A correlation in the repulsive lattice gas on the bow-tie lattice

The infinite bow-tie lattice has sites A and B in each cell (x,y). The bonds are A–A(1,0), A–B, A–B(−1,0), A–B(0,−1), A–B(−1,−1) and their translates, where a bare letter means cell 0. Each site holds n = 0 or 1 particles. The Boltzmann weight has a factor (1/2)^(nᵢnⱼ) for each bond. Bound ⟨nᵢnⱼ⟩ on sites A and B(−1,−1), averaged over the lattice's symmetries, in any periodic Gibbs state.

Bounds are rounded outwards (lower ones down, upper ones up), and the gaps between them come from the printed numbers.

Averaging over lattice symmetries keeps a state Gibbs. In a Gibbs state any finite set of free sites has Boltzmann probabilities given its boundary (the Dobrushin–Lanford–Ruelle equations), but the boundary's distribution is unknown. So any quantity's average lies between its least and greatest conditional mean, and terms that average to zero by symmetry may be added to it first. The tables give these conditional means, with one boundary state for each distinct row of means, and in each ⟨X⟩ is the wanted average.

Let site 0 = A be free, with the boundary 1 = A(1,0), 2 = A(−1,0), 3 = B, 4 = B(−1,0), 5 = B(0,−1), 6 = B(−1,−1). Take X = (n₀n₃ + n₀n₄ + n₀n₅ + n₀n₆)/4, Y = n₀ and V = (n₁ + n₂)/2. By symmetry ⟨Y⟩ = ⟨V⟩.
boundary | odds 0:1 | X | Y | V | X − (1/16)(Y − V)
000000 | 1:1 | 0 | 1/2 | 0 | −0.031
000001 | 2:1 | 1/12 | 1/3 | 0 | 0.063
000011 | 4:1 | 1/10 | 1/5 | 0 | 0.088
000111 | 8:1 | 1/12 | 1/9 | 0 | 0.076
001111 | 16:1 | 1/17 | 1/17 | 0 | 0.055
010000 | 2:1 | 0 | 1/3 | 1/2 | 0.010
010001 | 4:1 | 1/20 | 1/5 | 1/2 | 0.069
010011 | 8:1 | 1/18 | 1/9 | 1/2 | 0.080
010111 | 16:1 | 3/68 | 1/17 | 1/2 | 0.072
011111 | 32:1 | 1/33 | 1/33 | 1/2 | 0.060
110000 | 4:1 | 0 | 1/5 | 1 | 0.050
110001 | 8:1 | 1/36 | 1/9 | 1 | 0.083
110011 | 16:1 | 1/34 | 1/17 | 1 | 3/34
110111 | 32:1 | 1/44 | 1/33 | 1 | 0.083
111111 | 64:1 | 1/65 | 1/65 | 1 | 0.077
X is least at 000000, 010000 and 110000, so ⟨X⟩ ≥ 0. X − (1/16)(Y − V) is greatest at 110011, so ⟨X⟩ ≤ 3/34.

Using every such identity gives a linear program for the boundary states' probabilities. Each row below adds one set of free sites, which replaces any that it contains. Gaps are relative to |⟨nᵢnⱼ⟩|, which is 0.0590 at the last row's midpoint.
region added | unknowns | ⟨nᵢnⱼ⟩ ≥ | ⟨nᵢnⱼ⟩ ≤ | gap | time
each single site | 31 | 0.037 | 0.075 | 64% | 0.01 s
B(−1,−1), A | 128 | 0.0562 | 0.0641 | 13% | 0.03 s
A, A(1,0) | 212 | 0.0564 | 0.0626 | 11% | 0.06 s
B(−1,−1), B(0,−1), A | 156 | 0.0566 | 0.0626 | 10% | 0.03 s
B(−1,−1), B(−1,0), A | 300 | 0.0577 | 0.0609 | 5.4% | 0.1 s
B(−1,0), A, B, A(0,1) | 304 | 0.0577 | 0.0605 | 4.7% | 0.1 s
B(−1,−1), B(0,−1), B(−1,0), A, B | 244 | 0.0579 | 0.0598 | 3.2% | 0.08 s
B(−1,−1), B(0,−1), B(−1,0), A, B, A(0,1) | 356 | 0.05858 | 0.05956 | 1.7% | 0.4 s
B(−1,0), A, B, B(−1,1), A(0,1), B(0,1), A(0,2) | 372 | 0.05860 | 0.05948 | 1.5% | 0.5 s
B(−1,−1), B(0,−1), B(−1,0), A, B, B(−1,1), A(0,1), B(0,1) | 660 | 0.05864 | 0.05945 | 1.4% | 2 s

In row 7, the range is [0.0097, 0.0802] from one region and its own symmetries alone, [0.0538, 0.0637] with identities between single sites and [0.0578, 0.0601] with those between pairs. The largest shifts, in total variation, that each neighbour alone can cause in a site's distribution sum to as much as 6×1/6 = 1.00, so Dobrushin's criterion does not apply. With the weight (1/2)^(nᵢnⱼ) changed to w^(nᵢnⱼ), row 7 gives [0.0147, 0.0169] at w = 1/5, [0.0306, 0.0329] at w = 1/3, [0.0973, 0.0986] at w = 2/3 and [0.1428, 0.1436] at w = 4/5.